Bounding H² instead of H: six Pauli strings on two qubits

Each site has a spin ½ with Pauli matrices X, Y, Z, and a string is a product of these. Enclose the lowest eigenvalue E₀ of
  (a) H = −2Y₁ + 2X₁X₂ + Z₁X₂ − 2X₁Z₂ + 2Z₁Z₂ − X₁Y₂
  (b) H = 2Y₁ − 2X₁X₂ − Z₁X₂ − X₁Z₂ + 2Z₁Z₂ + X₁Y₂
  (c) H = 4Y₁ + X₁X₂ − 4Z₁X₂ + 2X₁Z₂ − Z₁Z₂ − 3X₁Y₂
  (d) H = 2Y₁ + 3X₁X₂ − Z₁X₂ − 2X₁Z₂ + 3Z₁Z₂ − X₁Y₂

Bounds are rounded outwards (lower ones down, upper ones up). Percentages come from the rounded numbers as printed.

(a) A sum Σ aP of mutually anticommuting strings squares to Σ a², so it is at least −√(Σ a²). Splitting the terms into such groups,
  −2Y₁ + 2X₁X₂ − 2X₁Z₂ − X₁Y₂ ≥ −√(4 + 4 + 4 + 1) = −√13
  Z₁X₂ + 2Z₁Z₂ ≥ −√(1 + 4) = −√5
and E₀ ≥ −√5 − √13 ≥ −5.8417.

In H², only commuting pairs leave cross terms:
  2(2X₁X₂)(2Z₁Z₂) = −8Y₁Y₂
  2(Z₁X₂)(−2X₁Z₂) = −4Y₁Y₂
  2(Z₁X₂)(−X₁Y₂) = 2Y₁Z₂
  2(2Z₁Z₂)(−X₁Y₂) = −4Y₁X₂
So H² = 18 − 12Y₁Y₂ + 2Y₁Z₂ − 4Y₁X₂.

Grouping again,
  −4Y₁X₂ + 2Y₁Z₂ − 12Y₁Y₂ ≤ √(16 + 4 + 144) = 2√41
Thus H² ≤ 18 + 2√41 and E₀ ≥ −5.5504.

For an upper bound, take the state (unnormalized, with Z = 1 on ↑):
  (1 − i)|↑↑⟩ + (−4 + i)|↑↓⟩ + 4|↓↑⟩ + (1 − i)|↓↓⟩ on sites 1 and 2, with ⟨Y₁⟩ = 14/37, ⟨X₁X₂⟩ = −28/37, ⟨X₁Y₂⟩ = 8/37, ⟨X₁Z₂⟩ = 18/37, ⟨Z₁X₂⟩ = −18/37, ⟨Z₁Z₂⟩ = −29/37
This gives ⟨H⟩ = −2·(14/37) + 2·(−28/37) − 18/37 − 2·(18/37) + 2·(−29/37) − 8/37 = −204/37 ≤ −5.5135.

Hence −5.5504 ≤ E₀ ≤ −5.5135, a gap of 0.67% of the trial energy's depth below the spectrum's mean (at 0). Numerically (uncertified) E₀ ≈ −5.5503, so the upper bound has over 99% of the slack.

(b) Grouping the terms,
  2Y₁ − 2X₁X₂ − X₁Z₂ + X₁Y₂ ≥ −√(4 + 4 + 1 + 1) = −√10
  −Z₁X₂ + 2Z₁Z₂ ≥ −√(1 + 4) = −√5
and E₀ ≥ −√5 − √10 ≥ −5.3984.

The cross terms are
  2(−2X₁X₂)(2Z₁Z₂) = 8Y₁Y₂
  2(−Z₁X₂)(−X₁Z₂) = 2Y₁Y₂
  2(−Z₁X₂)(X₁Y₂) = 2Y₁Z₂
  2(2Z₁Z₂)(X₁Y₂) = 4Y₁X₂
So H² = 15 + 10Y₁Y₂ + 2Y₁Z₂ + 4Y₁X₂.

Grouping again,
  4Y₁X₂ + 2Y₁Z₂ + 10Y₁Y₂ ≤ √(16 + 4 + 100) = 2√30
Thus H² ≤ 15 + 2√30 and E₀ ≥ −5.0946.

For an upper bound, take the state:
  (1 + i)|↑↑⟩ + 6|↑↓⟩ + (5 + 2i)|↓↑⟩ + (−1 − 2i)|↓↓⟩ on sites 1 and 2, with ⟨Y₁⟩ = −5/12, ⟨X₁X₂⟩ = 3/4, ⟨X₁Y₂⟩ = −13/36, ⟨X₁Z₂⟩ = 13/36, ⟨Z₁X₂⟩ = 5/12, ⟨Z₁Z₂⟩ = −29/36
This gives ⟨H⟩ = 2·(−5/12) − 2·(3/4) − 5/12 − 13/36 + 2·(−29/36) − 13/36 = −61/12 ≤ −5.0833.

Hence −5.0946 ≤ E₀ ≤ −5.0833, a gap of 0.22% of the trial energy's depth below the spectrum's mean (at 0). Numerically E₀ ≈ −5.09455, so the upper bound has over 99% of the slack.

(c) Grouping the terms,
  4Y₁ − 4Z₁X₂ − Z₁Z₂ ≥ −√(16 + 16 + 1) = −√33
  X₁X₂ + 2X₁Z₂ − 3X₁Y₂ ≥ −√(1 + 4 + 9) = −√14
and E₀ ≥ −√14 − √33 ≥ −9.4863.

The cross terms are
  2(X₁X₂)(−Z₁Z₂) = 2Y₁Y₂
  2(−4Z₁X₂)(2X₁Z₂) = −16Y₁Y₂
  2(−4Z₁X₂)(−3X₁Y₂) = −24Y₁Z₂
  2(−Z₁Z₂)(−3X₁Y₂) = 6Y₁X₂
So H² = 47 − 14Y₁Y₂ − 24Y₁Z₂ + 6Y₁X₂.

Grouping again,
  6Y₁X₂ − 24Y₁Z₂ − 14Y₁Y₂ ≤ √(36 + 576 + 196) = 2√202
Thus H² ≤ 47 + 2√202 and E₀ ≥ −8.6848.

For an upper bound, take the state:
  7|↑↑⟩ + (4 + 2i)|↑↓⟩ + (−2 − 6i)|↓↑⟩ + (2 + 4i)|↓↓⟩ on sites 1 and 2, with ⟨Y₁⟩ = ⟨X₁Z₂⟩ = −20/43, ⟨X₁X₂⟩ = −4/43, ⟨X₁Y₂⟩ = 32/43, ⟨Z₁X₂⟩ = 112/129, ⟨Z₁Z₂⟩ = 3/43
This gives ⟨H⟩ = 4·(−20/43) − 4/43 − 4·(112/129) + 2·(−20/43) − 3/43 − 3·(32/43) = −1117/129 ≤ −8.6589.

Hence −8.6848 ≤ E₀ ≤ −8.6589, a gap of 0.30% of the trial energy's depth below the spectrum's mean (at 0). Numerically E₀ ≈ −8.68478, so the upper bound has over 99% of the slack.

(d) Grouping the terms,
  2Y₁ + 3X₁X₂ − 2X₁Z₂ − X₁Y₂ ≥ −√(4 + 9 + 4 + 1) = −3√2
  −Z₁X₂ + 3Z₁Z₂ ≥ −√(1 + 9) = −√10
and E₀ ≥ −3√2 − √10 ≥ −7.4050.

The cross terms are
  2(3X₁X₂)(3Z₁Z₂) = −18Y₁Y₂
  2(−Z₁X₂)(−2X₁Z₂) = 4Y₁Y₂
  2(−Z₁X₂)(−X₁Y₂) = −2Y₁Z₂
  2(3Z₁Z₂)(−X₁Y₂) = −6Y₁X₂
So H² = 28 − 14Y₁Y₂ − 2Y₁Z₂ − 6Y₁X₂.

Grouping again,
  −6Y₁X₂ − 2Y₁Z₂ − 14Y₁Y₂ ≤ √(36 + 4 + 196) = 2√59
Thus H² ≤ 28 + 2√59 and E₀ ≥ −6.5851.

For an upper bound, take the state:
  i|↑↑⟩ + (−5 + 2i)|↑↓⟩ + 5|↓↑⟩ + |↓↓⟩ on sites 1 and 2, with ⟨Y₁⟩ = −1/4, ⟨X₁X₂⟩ = −25/28, ⟨X₁Y₂⟩ = 9/28, ⟨X₁Z₂⟩ = 5/28, ⟨Z₁X₂⟩ = −3/28, ⟨Z₁Z₂⟩ = −13/14
This gives ⟨H⟩ = 2·(−1/4) + 3·(−25/28) + 3/28 − 2·(5/28) + 3·(−13/14) − 9/28 = −183/28 ≤ −6.5357.

Hence −6.5851 ≤ E₀ ≤ −6.5357, a gap of 0.76% of the trial energy's depth below the spectrum's mean (at 0). Numerically E₀ ≈ −6.5850, so the upper bound has over 99% of the slack.